Exactly solvable pieces for the spin-2 Heisenberg model on a five-coordinated tetragonal net, J = (3/4, 1, 1/2)

Spins 2 sit on an infinite five-coordinated tetragonal net. Its 3D cell has eight sites (A1 to A8), and A7(0,0,−1) is A7 shifted by (0,0,−1) cells. Each cell's 20 bonds form three symmetry classes:
class 1, J₁ = 3/4: A1–A7(0,0,−1), A2–A3(0,1,0), A4–A5(0,0,1), A6–A8(0,−1,−1) (making dimers)
class 2, J₂ = 1: A1–A3, A1–A8, A2–A4(1,1,0), A2–A7, A3–A5, A4–A6, A5–A8, A6–A7(−1,−1,0) (making squares)
class 3, J₃ = 1/2: A1–A2, A1–A2(0,−1,−1), A3–A4, A3–A4(1,0,−1), A5–A6, A5–A6(0,1,0), A7–A8, A7–A8(1,0,0) (making chains)
H = Σ J Sᵢ·Sⱼ counts each bond once, with ħ = 1. Bound the ground-state energy per site, e.

Decimal bounds are rounded outwards (lower ones down, upper ones up). Gaps and percentages come from the printed numbers.

Let cₖ be the mean of ⟨S·S⟩ over class k. The classes have 1/2, 1 and 1 bonds per site, so e = (3/8)c₁ + c₂ + (1/2)c₃. An operator inequality on a small piece, averaged over its symmetry copies, constrains c₁, c₂ and c₃ in any state. Minimizing e under such constraints gives a lower bound. A piece's sites are numbered as listed, and a sum of spins shares its letter with its quantum number.

Single bonds allow −6 ≤ c₁, c₂, c₃ ≤ 4, so e ≥ −45/4, with the optimum c = (−6, −6, −6).

Stars.
(a) On the three-arm star {A1, A3, A8, A7(0,0,−1)}, K = S₂+S₃+S₄ and T = S₁+K give S₁·K = (1/2)T(T+1) − (1/2)K(K+1) − 3, with minimum −14 at (K, T) = (6, 4) (next −12 at (5, 3), then −10 at (4, 2)). Its bonds 1–4 (class 1) and 1–2, 1–3 (class 2) give c₁ + 2c₂ ≥ −14, which the last optimum's −18 violates.
(b) On the four-arm star {A1, A2, A3, A8, A2(0,−1,−1)}, K = S₂+S₃+S₄+S₅ and T = S₁+K give S₁·K = (1/2)T(T+1) − (1/2)K(K+1) − 3, with minimum −18 at (K, T) = (8, 6) (next −16 at (7, 5), then −14 at (6, 4)). Its bonds 1–3, 1–4 (class 2) and 1–2, 1–5 (class 3) give 2c₂ + 2c₃ ≥ −18, which the last optimum's −24 violates.
(c) The four-arm star {A1, A2, A3, A8, A7(0,0,−1)} has the levels of (b). Its bonds 1–5 (class 1), 1–3, 1–4 (class 2) and 1–2 (class 3) give c₁ + 2c₂ + c₃ ≥ −18, which the last optimum's −24 violates.
By (a), (b) and (c), e = (1/8)(c₁ + 2c₂) + (1/8)(2c₂ + 2c₃) + (1/4)(c₁ + 2c₂ + c₃) ≥ −7/4 − 9/4 − 9/2 = −17/2, now at c = (−4, −5, −4).

Complete multipartite pieces.
(d) On the square {A1, A5, A3, A8} (opposite corners first), K = S₁+S₂, L = S₃+S₄ and T = K+L give K·L = (1/2)T(T+1) − (1/2)L(L+1) − (1/2)K(K+1), with minimum −20 at (K, L, T) = (4, 4, 0) (next −19 at (4, 4, 1)). Its four bonds of class 2 give 4c₂ ≥ −20, which the last optimum's −20 just meets.
They gain nothing, as c = (−4, −5, −4) still satisfies both inequalities kept for these pieces. The other is 2c₂ + 2c₃ ≥ −20, from equal weights on the square {A1, A7, A2, A8} (opposite corners first).

Trial states give upper bounds.
Point the spins in a plane, with A1 at 0°, A2 at 130°, A3 at 190°, A4 at 320°, A5 at 0°, A6 at 130°, A7 at 320°, A8 at 190°, and turn them by 260°, 100° and 160° per cell along the three axes. Then c₁ = 4cos 160°, c₂ = 4cos 170° and c₃ = 4cos 130°, so e ≤ −6.6343.
Put A2, A3, A6 and A8 down and A1, A4, A5 and A7 up, reversing with each step along the third axis. Then 3 of 4, 8 of 8 and 6 of 8 bonds are antiparallel, so c = (−2, −4, −2) and e ≤ −23/4 = −5.75.
On each antiparallel bond, with i up and j down, now apply exp(−2iθ SˣᵢSʸⱼ), and write s = sin θ, u = cos θ. These gates commute, and a partner of spin S shortens a site's mean spin by u^(2S). Summing 2S over a site's partners gives m = 16 (A1, A4), 12 (A2, A3) and 20 (A5, A6, A7, A8). With g = uᵐ⁻¹, a gated bond's ⟨S·S⟩ is multiplied by gᵢgⱼ + s(gᵢ + gⱼ), and any other's by u^(2S) for each partner that its ends don't share:
  c₁ = u²⁴ − 2u³⁴ − u³⁸ − 2su¹⁵ − 4su¹⁹
  c₂ = −u²⁶ − u³⁰ − u³⁴ − u³⁸ − 2su¹¹ − 2su¹⁵ − 4su¹⁹
  c₃ = −u²⁶ + u²⁸ − 2u³⁸ − su¹¹ − su¹⁵ − 4su¹⁹
At s = 0.07, c ≈ (−2.21008, −4.23633, −2.22922) and e ≤ −6.1797.
Or isolate the squares {A1, A5, A3, A8} and {A2, A6(1,1,0), A7, A4(1,1,0)}, repeated in every cell. Rotation-averaged ground states make all other bonds vanish. On {A1, A5, A3, A8}, the levels are those of (d). So e ≤ (−2 × 20)/8 = −5.

Each row keeps the pieces above it, except in the last column. Gaps run from the exact fractions above to the −6.6343 of the coplanar state, relative to its magnitude.
pieces added | inequalities kept for these pieces (the strongest for each left side) | e ≥ | gap | e ≥ from these and single bonds
single bonds | 6 | −11.2500 | 70% | −11.2500
stars | 13 | −8.5000 | 28% | −8.5000
complete multipartite pieces | 2 | −8.5000 | 28% | −9.7500
The last column also rests on:
  for complete multipartite pieces, e = (3/8)c₁ + (1/8)(4c₂) + (1/4)(2c₂ + 2c₃) ≥ −9/4 − 5/2 − 5 = −39/4
Of the inequalities kept in all rows together, ten aren't printed above, as no bound in the table needs them.

So −8.5000 ≤ e ≤ −6.6343. The coplanar state, with c ≈ (−3.7588, −3.9392, −2.5712), leaves slack 2.3628 in (a), 4.9792 in (b) and 3.7916 in (c). Multiplied by 1/8, 1/8 and 1/4, that is 16%, 33% and 51% of the gap of 1.8657. With e ≤ −6.6343, single bonds and the lettered inequalities force c₁ ≤ 0.976; −5.000 ≤ c₂ ≤ −1.384; c₃ ≤ −0.268.

Varying J₃ alone also uses:
  c₁ + 2c₃ ≥ −14, from equal weights on the three-arm star {A1, A2, A7(0,0,−1), A2(0,−1,−1)}
  c₂ + 2c₃ ≥ −14, from equal weights on the three-arm star {A1, A2, A3, A2(0,−1,−1)}
  c₁ + 2c₂ + 2c₃ ≥ −22, from equal weights on the five-arm star {A1, A2, A3, A8, A7(0,0,−1), A2(0,−1,−1)}
The bound is then a broken line:
J₃ | optimal c | e ≥
0 to 1 | (−4, −5, −4) | −13/2 − 4J₃
1 to 2 | (−4, −4, −5) | −11/2 − 5J₃